Four protons and seven neutrons in the 0h11/2 shell with pairing and a hexadecapole force: bounds on the lowest I = 35/2, T = 3/2 level

Four protons and seven neutrons occupy one j = 11/2 orbit, a finite basis of 24 states. In MeV,
H = −5 n₀ − 0.72 n₁ − 0.27 n₂ + 0.18 n₃ + 0.43 n₄ + 0.39 n₅ + 0.09 n₆ − 0.28 n₇ − 0.4 n₈ − 0.06 n₉ + 0.48 n₁₀ − 0.18 n₁₁,
where n_J counts the pairs of angular momentum J = 0, …, 11 (isospin 1 for even J, 0 for odd). The pair energies are those of a hexadecapole–hexadecapole attraction, rounded, with a further 4 MeV of attraction for J = 0. Bound E, the lowest of the 394 levels with total spin I = 35/2 and isospin T = 3/2.

Bounds are rounded outwards (lower ones down, upper ones up), and the certificate's collected terms down. Gaps and percentages come from the printed numbers.

⟨H⟩ depends only on the mean n_J ≥ 0, so minimizing it under any conditions that every state obeys bounds E from below. There are 11·10/2 = 55 pairs, so E ≥ 55·(−5) = −275. Written as a sum over pairs, T² fixes Y = n₀ + n₂ + n₄ + n₆ + n₈ + n₁₀ at T(T + 1)/2 + 3·11·9/8 = 39. Likewise I² fixes X = 2 n₁ + 6 n₂ + 12 n₃ + 20 n₄ + 30 n₅ + 42 n₆ + 56 n₇ + 72 n₈ + 90 n₉ + 110 n₁₀ + 132 n₁₁ at I(I + 1) + 11·9·j(j + 1) = 1295/4 + 14157/4 = 3863. These sum rules give −110.65, at n₀ ≈ 23.08, n₁₀ ≈ 15.92 and n₁₁ = 16.

The square of the rank-k multipole operator (k = 2, …, 11) can't be negative. Recoupled into pairs, it is G_k = 11 + 2 Σ R_k(J) n_J ≥ 0, with R_k(J) = −12(−1)^J{11/2 11/2 J; 11/2 11/2 k} (a 6j symbol). The isovector one (k ≥ 1) is G′_k = 33 + 2 (Σ_(J even) − 3 Σ_(J odd)) R_k(J) n_J ≥ 0. The SO(5) quasi-spin Casimir gives n₀ = [(11 − v)(19 − v)/4 + t(t + 1) − 15/4]/12 at seniority v and reduced isospin t. State counting allows (v, t) = (5, 5/2), (5, 3/2), (5, 1/2), (7, 5/2) and (7, 3/2), with n₀ = 13/6, 7/4, 3/2, 17/12 and 1, and three more, down to 1/6, so 1/6 ≤ n₀ ≤ 13/6.

Of these 23 inequalities the minimum violates twelve. Each step imposes the violated one that raises the bound most. Only the closest runners-up are named, and bounds come from the unrounded minima.
1. Imposing n₀ ≤ 13/6 gives E ≥ −32.19, at n₀ = 13/6, n₁ ≈ 6.93, n₈ = 221/6 and n₁₁ ≈ 9.07. In its place, G₇ (which was −37) would give −51.98, G₉ (which was −35) would give −52.73 and G₁₁ (which was −35) would give −59.19.
2. G₇ = 11 − (461890 n₀ + 100130 n₁ − 204782 n₂ − 132430 n₃ + 127585 n₄ + 135185 n₅ − 114855 n₆ − 107031 n₇ + 182055 n₈ − 102985 n₉ + 27775 n₁₀ − 3025 n₁₁)/230945 is −25.3 there. Imposing G₇ ≥ 0 gives E ≥ −26.83, at n₀ = 13/6, n₁ ≈ 0.1887, n₂ ≈ 13.280, n₈ ≈ 23.554 and n₁₁ ≈ 15.811. In its place, G′₂ (which was −71) would give −30.11, G₈ (which was −2.5) would give −31.51 and G′₁₁ (which was −6.6) would give −31.71.
3. G′₁ = 33 − (286 n₀ − 834 n₁ + 262 n₂ − 714 n₃ + 206 n₄ − 498 n₅ + 118 n₆ − 186 n₇ − 2 n₈ + 222 n₉ − 154 n₁₀ + 726 n₁₁)/143 is −74.5 there. Imposing G′₁ ≥ 0 gives E ≥ −21.50, at n₀ = 13/6, n₂ ≈ 7.68, n₇ ≈ 9.08, n₈ ≈ 21.36, n₁₀ ≈ 7.79 and n₁₁ ≈ 6.92. In its place, G₈ (which was −9.6) would give −23.16.
4. G₆ = 11 + (4862 n₀ + 2006 n₁ − 1258 n₂ − 2210 n₃ − 425 n₄ + 1651 n₅ + 1203 n₆ − 1209 n₇ − 1335 n₈ + 1885 n₉ − 803 n₁₀ + 121 n₁₁)/2431 is −7.12 there. Imposing G₆ ≥ 0 gives E ≥ −21.02, at n₀ = 13/6, n₂ ≈ 7.217, n₇ ≈ 5.156, n₈ ≈ 22.623, n₉ ≈ 7.110, n₁₀ ≈ 6.994 and n₁₁ ≈ 3.735. In its place, G₁₁ (which was −2.6) would give −21.06.
5. G₁₁ = 11 − (1352078 n₀ − 1144066 n₁ + 817190 n₂ − 490314 n₃ + 245157 n₄ − 100947 n₅ + 33649 n₆ − 8855 n₇ + 1771 n₈ − 253 n₉ + 23 n₁₀ − n₁₁)/676039 is −2.05 there. Imposing G₁₁ ≥ 0 gives E ≥ −20.83, at n₀ = 13/6, n₂ ≈ 5.41, n₆ ≈ 3.12, n₇ ≈ 6.80, n₈ ≈ 21.97, n₉ ≈ 4.14, n₁₀ ≈ 6.33 and n₁₁ ≈ 5.06. In its place, G₃ (which was −9.1) would give −20.84.
6. G₂ = 11 + (10010 n₀ + 9170 n₁ + 7562 n₂ + 5330 n₃ + 2690 n₄ − 70 n₅ − 2590 n₆ − 4438 n₇ − 5110 n₈ − 4030 n₉ − 550 n₁₀ + 6050 n₁₁)/5005 is −4.5 there. Imposing G₂ ≥ 0 gives E ≥ −20.77, at n₀ = 13/6, n₁ ≈ 0.518, n₂ ≈ 6.17, n₆ ≈ 2.31, n₇ ≈ 6.03, n₈ ≈ 21.36, n₉ ≈ 3.93, n₁₀ ≈ 7.00 and n₁₁ ≈ 5.53.
7. G₃ = 11 − (6006 n₀ + 4998 n₁ + 3198 n₂ + 1006 n₃ − 1058 n₄ − 2450 n₅ − 2730 n₆ − 1722 n₇ + 294 n₈ + 2358 n₉ + 2574 n₁₀ − 2178 n₁₁)/3003 is −2.4 there. Imposing G₃ ≥ 0 gives E ≥ −20.72, at n₀ = 13/6, n₁ ≈ 0.551, n₂ ≈ 5.74, n₆ ≈ 3.09, n₇ ≈ 6.41, n₈ ≈ 21.15, n₉ ≈ 3.13, n₁₀ ≈ 6.86 and n₁₁ ≈ 5.91.
Now all 23 hold, and G₁₁ is no longer tight. For a certificate, subtract the conditions with rounded multipliers, collect terms, and give all 55 pairs the lowest coefficient:
H ≥ H − 3.403 (13/6 − n₀) − 0.543 G₇ − 0.08814 G′₁ − 0.1284 G₆ − 0.02856 G₂ − 0.02252 G₃ − 0.5359 (Y − 39) − 0.01017 (X − 3863)
≥ 41.9577 − 1.1395 n₀ − 1.1398 n₁ − 1.1397 n₂ − 0.5997 n₃ + 0.1168 n₄ − 0.0094 n₅ − 1.1396 n₆ − 1.1396 n₇ − 1.1395 n₈ − 1.1395 n₉ − 1.1394 n₁₀ − 1.1394 n₁₁
≥ 41.9577 − 55·1.1398 ≥ −20.74. The unrounded certificate, which isn't printed, proves the stronger −20.72.
Leaving out one group at a time, the linear program falls to −25.22 without the odd-rank G_k, to −25.01 without seniority, to −22.65 without the G′_k and to −20.90 without the even-rank G_k.

Trial states in this sector bound E from above. One of greatest G₂, with n_J ≈ 0.88, 0.84, 4.19, 1.63, 5.90, 1.92, 6.28, 1.76, 7.63, 2.97, 14.13, 6.89, gives E ≤ −0.16. The best I = 35/2, T = 3/2 vector in 2,309 determinants (0.2 s), with n_J ≈ 1.75, 0.91, 2.90, 0.97, 3.15, 1.47, 6.95, 3.27, 12.89, 3.97, 11.36, 5.42, gives E ≤ −9.28. The best vector's excess of 11.46 MeV over −20.74 comes from the certificate's terms (multiplier times value in the unrounded state), led by 1.2566·3.15 for n₄ (35%), 1.1304·1.47 for n₅ (14%), 0.543·2.92 for G₇ (14%), 3.403·0.418 for (13/6 − n₀) (12%) and 0.08814·12.2 for G′₁ (9%).

For O of the form a†a†a† (T1) or a†a†a (T2), the three-body terms of O†O + OO† ≥ 0 cancel, which leaves 61 matrix conditions on the n_J, of size ≤ 12. Step 7 violates 36, above all T2 at rank 9/2 and isospin 1/2. That one implies 27 n₀ + 59 n₁ − 10 n₂ + 12 n₃ + 22 n₄ + 49 n₅ + 32 n₆ − 13 n₇ − 20 n₈ + 5 n₉ − 8 n₁₀ + 21 n₁₁ ≥ 0, where step 7 has −289, and this cut alone gives −20.01. With all 61, a minimum (uncertified) has n_J ≈ 2.17, 0.75, 3.60, 0.82, 1.39, 0.93, 7.01, 3.67, 15.54, 3.88, 9.28, 5.95.
conditions | E ≥ | gap | time
sum rules | −110.65 | 1103% | <1 ms
linear program | −20.72 | 124% | 4 ms
+ T1 | −16.67 | 80% | 40 ms
+ T2 | −14.70 | 59% | 0.1 s
Gaps to the upper bound are shares of the 9.19 MeV of binding below −0.09, the mean energy of all T = 3/2 states. So −14.70 ≤ E ≤ −9.28 MeV, with the lower bound from the T2 row, whose own certificate isn't printed.

Adding ⟨H⟩ ≤ −9.28 and extremizing each n_J encloses its mean in the true lowest state.
J | linear program | + T1, T2
0 | 0.16 to 2.17 | 0.89 to 2.17
1 | 0.00 to 4.17 | 0.00 to 2.12
2 | 0.00 to 8.52 | 1.47 to 5.03
3 | 0.00 to 5.55 | 0.22 to 2.96
4 | 0.00 to 8.68 | 1.29 to 5.77
5 | 0.00 to 6.59 | 0.43 to 3.66
6 | 0.50 to 13.99 | 5.15 to 9.72
7 | 0.00 to 10.52 | 1.18 to 5.57
8 | 7.41 to 22.52 | 9.37 to 17.11
9 | 0.00 to 10.04 | 1.97 to 6.58
10 | 5.22 to 15.55 | 8.10 to 13.54
11 | 2.55 to 8.97 | 3.78 to 7.22
An average state of this isospin has n₀ = 13/22, so the lowest one has at least 1.5 times as many J = 0 pairs.